³⁴S in the d5/2–s1/2–d3/2 shell model with pairing and quadrupole forces, spin 2

³⁴S is modelled as eight protons and ten neutrons outside an inert ¹⁶O core, in the finite basis of the orbits 0d5/2, 1s1/2 and 0d3/2 at ε = 0, 0.9 and 5.1 MeV. They interact only through isovector pairing of time-reversed states, with G = 0.5 MeV (so that a J = 0 pair in one orbit gains (j + ½)G), and the force −0.2 MeV·(r₁r₂/b²)² P₂(cos θ₁₂) between distinct nucleons, for oscillator orbitals of length b. Bound E, the lowest of the 777 levels with spin I = 2.

After allowing for any numerical error, bounds are rounded outwards (lower ones down, upper ones up). Gaps come from the printed numbers, and each set of other percentages is rounded to sum to 100%, counting any unlisted rest.

Diagonal elements of the interaction V, in MeV:
d5/2–d5/2, J = 0…5: −2.06, −0.37, −0.06, 0.23, 0.28, −0.20
d5/2–s1/2, J = 2, 3: 0.08, −0.40 (T = 0) and −0.08, 0.40 (T = 1)
d5/2–d3/2, J = 1…4: −0.43, 0.15, 0.22, −0.20 (T = 0) and −0.35, −0.04, 0.40, −0.08 (T = 1)
s1/2–s1/2, J = 0, 1: −0.50, 0
s1/2–d3/2, J = 1, 2: −0.40, −0.08 (T = 0) and 0.40, 0.08 (T = 1)
d3/2–d3/2, J = 0…3: −1.49, −0.10, 0.29, −0.10
Between J = 0 pairs in d5/2, s1/2, d3/2, V ≈ [−2.06, −1.56, −1.40; −1.56, −0.50, −1.27; −1.40, −1.27, −1.49].

Average over all determinants of protons (d5/2)⁶ (s1/2)², neutrons (d5/2)⁶ (s1/2)² (d3/2)². Pair counts times means of the unrounded V, isospin 0 then 1, are 21·(−0.080) + 45·0.012 for d5/2–d5/2, 12·(−0.200) + 36·0.200 for d5/2–s1/2, 6·(−0.035) + 18·0.035 for d5/2–d3/2, 3·0 + 3·(−0.500) for s1/2–s1/2, 2·(−0.200) + 6·0.200 for s1/2–d3/2 and 1·(−0.003) for d3/2–d3/2. With Σε = 13.8, this centroid, taken without regard to spin, is 17.18.

H is the sum over 153 pairs of V + (ε₁ + ε₂)/17, whose lowest eigenvalues, with their (J, T), are at least −4.080 (0, 1), −1.135 (1, 0), −0.854 (3, 0), −0.762 (2, 1), −0.680 (2, 0), −0.581 (1, 0), −0.201 (5, 0) and −0.175 (2, 1). So E ≥ 153·(−4.080) ≥ −624.24. By Yang's bound one pair state holds at most 18·8/(2·24) = 3 pairs, so filling the multiplets gives E ≥ 9·(−4.080) + 9·(−1.135) + 21·(−0.854) + 45·(−0.762) + 15·(−0.680) + 9·(−0.581) + 33·(−0.201) + 12·(−0.175) ≥ −123.33.

Minimizing ⟨H⟩ over two-body density matrices that obey necessary conditions gives a lower bound. Coupled to good angular momentum, the matrix has 63 entries, with ⟨I²⟩ = 6 (which fixes the spin only on average) and ⟨T²⟩ ≥ 2. D, Q and G require ⟨O†O⟩ ≥ 0 for O = aa, a†a† and a†a, and T1 and T2 require ⟨O†O + OO†⟩ ≥ 0 for a†a†a† and a†a†a, in blocks labelled by the rank and isospin of O. Where a row's optimum clearly violates a block not yet imposed, one is named. The last row gives up isospin averaging, to fix exactly Z = 8 valence protons.
conditions | blocks, largest size | E ≥ | gap | violated eigenvalue | time
D | 10, 5 | −373.87 | 9135% | G(1, 0): −25 | 30 ms
DQ | 20, 5 | −7.55 | 556% | G(1, 0): −1.3 | 40 ms
DG | 22, 8 | 10.18 | 141% | Q(1, 0): −0.21 | 50 ms
DQG | 32, 8 | 13.10 | 72% | T2(3/2, 1/2): −0.077 | 70 ms
+T1 | 45, 22 | 13.25 | 69% | T2(3/2, 1/2): −0.048 | 0.1 s
+T2 | 60, 66 | 14.33 | 44% | – | 0.8 s
+sharp Z | 64, 130 | 14.69 | 35% | – | 14 s
From above, diagonalization (3,456 states, 0.7 s) gives 16.19. So 14.69 ≤ E ≤ 16.19 MeV, with the lower bound from the +sharp Z row, whose own certificate isn't printed. Gaps to that upper bound are shares of 4.27 MeV, the depth of V's lowest eigenvalue.

In the trial state, the DQG certificate's squares make up its gap of 3.09 MeV (G 90%, Q 10%). Of its 12 G blocks, these matter most. Listed, from unrounded values, are the lowest eigenvalue at the DQ optimum, the MeV lost if the block is dropped, its squares' value in the trial state, and the main transitions in its leading square.
block | eigenvalue | loss | value | transitions
(1, 0) | −1.26 | 2.3 | 0.41 | 86% d3/2→d5/2, 4% d3/2→d3/2
(3, 0) | −1.20 | 0.91 | 1.19 | 53% d3/2→d3/2, 30% s1/2→d5/2, 12% d5/2→s1/2
(2, 0) | −1.23 | 0.73 | 0.38 | 56% d3/2→d5/2, 14% s1/2→d5/2, 11% d3/2→s1/2
(1, 1) | −0.40 | 0.37 | 0.76 | 58% d3/2→d5/2, 18% d5/2→d5/2, 10% s1/2→s1/2
(5, 0) | −0.07 | 0.026 | 0.02 | 100% d5/2→d5/2

The orbits' occupations (uncertified), and the number of pairs in the fullest J = 0 isotriplet:
optimum | d5/2 | s1/2 | d3/2 | pairs
DQ | 9.66 | 2.74 | 5.60 | 12.02
DQG | 11.39 | 3.48 | 3.14 | 3.61
+T1 | 11.34 | 3.56 | 3.10 | 3.60
+T2 | 11.51 | 3.64 | 2.85 | 3.26
diagonalization | 11.80 | 3.74 | 2.46 | 3.07

With ⟨H⟩ ≤ 16.19 added, the last rung proves that the lowest state has, on average, 10.58 to 11.98 nucleons in d5/2, 2.65 to 4.00 in s1/2 and 2.11 to 4.09 in d3/2.